Temple's bound as a function of the coupling for a cosine potential between two walls

A particle on 0 < θ < π, with ψ = 0 at both ends, has H = −d²/dθ² + V with V = gP and P = cos 2θ (ħ²/2m = 1). E₀ is its lowest energy. Enclose E₀ by explicit functions of a small g ≥ 0.

Bounds are rounded outwards (lower ones down, upper ones up). Percentage gaps come from the rounded numbers as printed.

Writing ψ = f(θ) sin θ turns H into −∇² + V on f, where ∇²f = f″ + 2f′ cot θ, with weight sin²θ, and V gains the constant 1. Put c = cos θ ∈ [−1, 1].

At g = 0, φ = 1 has energy 1 and the next level is 4. As
  P + 1 = 2c² ≥ 0
the next level stays at or above 4 − g. Averaging over the normalized measure, ⟨cⁿ⁺²⟩/⟨cⁿ⟩ = (n + 1)/(n + 4) and odd moments vanish, so ⟨c²⟩ = 1/4, ⟨c⁴⟩ = 1/8, ⟨c⁶⟩ = 5/64 and ⟨c⁸⟩ = 7/128. Then
  ⟨P⟩ = ⟨2c² − 1⟩ = 1/2 − 1 = −1/2
  ⟨P²⟩ = ⟨4c⁴ − 4c² + 1⟩ = 1/2 − 1 + 1 = 1/2
so for g < 6, Temple's inequality puts E₀ between η = 1 − g/2 and η − (1/4)g²/(3 − g/2).

The state f = (1 + gh)φ with h = 1/16 − c²/4 has ⟨h⟩ = 0 and cancels the first order, leaving (H − η)f = g²Rφ with R = (P + 1/2)h = −c⁴/2 + c²/4 − 1/32. Here
  ⟨h²⟩ = ⟨c⁴/16 − c²/32 + 1/256⟩ = 1/128 − 1/128 + 1/256 = 1/256
  ⟨R⟩ = ⟨−c⁴/2 + c²/4 − 1/32⟩ = −1/16 + 1/16 − 1/32 = −1/32
  ⟨hR⟩ = ⟨c⁶/8 − 3c⁴/32 + 3c²/128 − 1/512⟩ = 5/512 − 3/256 + 3/512 − 1/512 = 1/512
  ⟨R²⟩ = ⟨c⁸/4 − c⁶/4 + 3c⁴/32 − c²/64 + 1/1024⟩ = 7/512 − 5/256 + 3/256 − 1/256 + 1/1024 = 3/1024
So the squared norm is N = 1 + g²/256, and the form of H − η is q = g³/512 − g²/32. With Δ = 3 − g/2, Temple's inequality reads (Δq − g⁴⟨R²⟩)/(ΔN − q) ≤ E₀ − η ≤ q/N while ΔN > q, that is
  (−3g²/32 + 11g³/512 − g⁴/256)/(3 − g/2 + 11g²/256 − g³/256) ≤ E₀ − η ≤ (g³/512 − g²/32)/(1 + g²/256)
Both sides start with the second-order term −g²/32.

At three couplings, the last bounds on E₀ and their gap as a share of the second-order term are
g | lower | upper | numerical (uncertified) | size of that term | gap
1/2 | 0.742393 | 0.742440 | 0.742429 | 0.00781 | 0.60%
3/2 | 0.1822 | 0.1869 | 0.1860 | 0.0703 | 6.7%
3 | −0.826 | −0.720 | −0.733 | 0.281 | 38%